A two-dimensional exciton near a dielectric interface

At the distance d = 3 begins a medium with 9 times the permittivity, so v = 1/r − 0.8/√(r² + 36). In excitonic units the relative motion in the continuum plane has H = −½∇² + V, with V = −v. Enclose E, the third level with angular momentum m = 1.

Bounds are rounded outwards (lower ones down, upper ones up), and coefficients so as to raise the parabola. Gaps and percentages come from the printed numbers.

On radial functions, with measure r dr, H = −½(d²/dr² + (1/r)d/dr) + 0.5/r² + V. Near 0, v ≈ 1/r − 2/15, and far out v ≈ 0.2/r + 14.4/r³. Since V ≥ −1/r, the Coulomb level with two nodes, n = 7/2, gives E ≥ −1²/(2·3.5²) = −2/49. V is concave in r², so it lies below the parabola −0.001672 + 0.00000001727r² that touches at r = 180. Its frequency is ω = √0.00000003454, so E ≤ −0.001672 + 6ω ≤ −0.000556.

Some values, each from the unrounded v:
r | r·v | V | parabola
1 | 0.868 | −0.868 | −0.00167
4 | 0.556 | −0.139 | −0.00167
10 | 0.314 | −0.0314 | −0.00167
20 | 0.234 | −0.0117 | −0.00167
30 | 0.216 | −0.00718 | −0.00166
40 | 0.209 | −0.00522 | −0.00164
70 | 0.203 | −0.00290 | −0.00159
100 | 0.201 | −0.00201 | −0.00150
200 | 0.200 | −0.00100 | −9.81e-4

Temple's E ≥ ⟨H⟩ − variance/(ρ − ⟨H⟩) needs a floor ρ under all but three levels of m = 1. Counting nodes in a staircase below V gives ρ = −0.00176.

Lehmann's and Ritz's bounds from r (1 + (α − 2/3)r)exp(−αr), with a geometric sequence of α chosen afresh in each row. The moments (uncertified) are Ritz's, and the variance is that of the mixture with the highest Temple bound. Gaps are relative to the binding at the best upper bound.
functions | first α | ratio | ⟨r⟩ | ⟨v⟩ | variance | lower | upper | gap/binding | seconds, given the α
3 | 0.064 | 3 | 51.2 | 0.00641 | 7.5e-7 | −0.00382 | −0.00333 | 0.14 | 0.02
4 | 0.08 | 2 | 44.0 | 0.00896 | 6.4e-8 | −0.003475 | −0.003436 | 0.011 | 0.02
5 | 0.08 | 2 | 44.0 | 0.00898 | 8.0e-9 | −0.0034409 | −0.0034361 | 0.0014 | 0.02
7 | 0.08 | 1.5 | 44.0 | 0.00900 | 2.7e-9 | −0.00343703 | −0.00343614 | 2.6e-4 | 0.03
10 | 0.08 | 1.3 | 43.8 | 0.00902 | 4.3e-11 | −0.003436403 | −0.003436391 | 3.5e-6 | 0.03
14 | 0.05 | 1.3 | 43.8 | 0.00902 | 7.8e-13 | −0.00343639519 | −0.00343639476 | 1.3e-7 | 0.05

So −0.00343639519 ≤ E ≤ −0.00343639476. Half of the variance comes from r < 7.0 with three functions, and from r < 7.4 with 14. Relative to the binding energy, the earlier lower bound falls short of the best upper one by 1090% (Coulomb).

Varying d:
d | parabola | lower | upper
1.05 | −0.000555 | −0.0021365 | −0.0021363
2.1 | −0.000555 | −0.0028414 | −0.0028413
3 | −0.000556 | −0.0034364 | −0.0034363
4.2 | −0.000559 | −0.0043913 | −0.0043911
8.4 | −0.000575 | −0.0096007 | −0.0096006